Ground state of 6 particles with the logarithmic repulsion −ln r on a spherical cap

6 identical classical particles lie on the part z ≥ 1/2 of the sphere ρ² + z² = 1 (ρ is the distance from the z axis). Each of the 15 pairs adds v = −ln r, with r the straight-line distance. Enclose the lowest energy E₀ over all configurations.

Bounds are rounded outwards (lower ones down, upper ones up). Gaps come from the printed bounds.

The tangent in r² at r = 1.34 gives v ≥ 0.20733 − 0.27846r² (rounded outwards). All points lie in a ball of squared radius 0.75, so Σ_pairs r² ≤ 27, and E₀ ≥ −4.41. A regular 6-gon at ρ = 0.86 has the distances 0.86, 1.49, 1.72. Unrounded, they give v = 0.15082, −0.39848, −0.54232, so E₀ ≤ −3.112.

The best of 600 numerical descents (point group D6h), with its particles grouped by place on the meridian, and with distances and energies from the unrounded positions:
particles | ρ | z | azimuths φ (°) | nearest r | Σv within
6 | 0.866 | 0.5 | 0 60 120 180 240 300 | 0.866 | −3.21766
The total, verified and rounded up, gives E₀ ≤ −3.21766.

Let K(x, x′) = Σ_m K_m(s, s′) cos m(φ − φ′), s being the place on the meridian. If each K_m is a positive semidefinite form in a few functions of s, then Σ_ij K, with i = j included, is a sum of squares. Subtracting it and sharing the one-body terms among the pairs gives E₀ ≥ 15 min [v − 2K(x, x′) + W(x) + W(x′)] with W = −K(x, x)/5. With functions adapted to the trial configuration above, a semidefinite program picks K at sampled positions, and the minimum is then bounded rigorously on small cells that cover all positions. Its dual, the relaxed optimum, is a pair distribution that no configuration need have. The table gives its (uncertified) particle count and mean z. Gaps are relative to 6a|v′(a)| = 6.00, with a = 0.866 the median nearest distance.
functions for m = 0, 1, … | relaxed optimum | lower bound | gap | seconds
3 1 | 6 at 0.5 | −4.41 | 20% | 4.4
3 1 1 1 | 6 at 0.5 | −3.2789 | 1.0% | 4.1
4 3 2 1 1 1 | 6 at 0.5 | −3.21781 | 0.0025% | 4.1

A harmonic costs nothing on a thin ring where its own sum vanishes. On the trial's largest row, the unrounded angles give Σ_ij cos m(φ − φ′) = 0 for m = 1 to 5. Most of the best kernel's gap of 0.00015 is lost in passing from sampled positions to whole cells.

In all, −3.21781 ≤ E₀ ≤ −3.21766, a gap of 0.0025% against the tangent's 20%.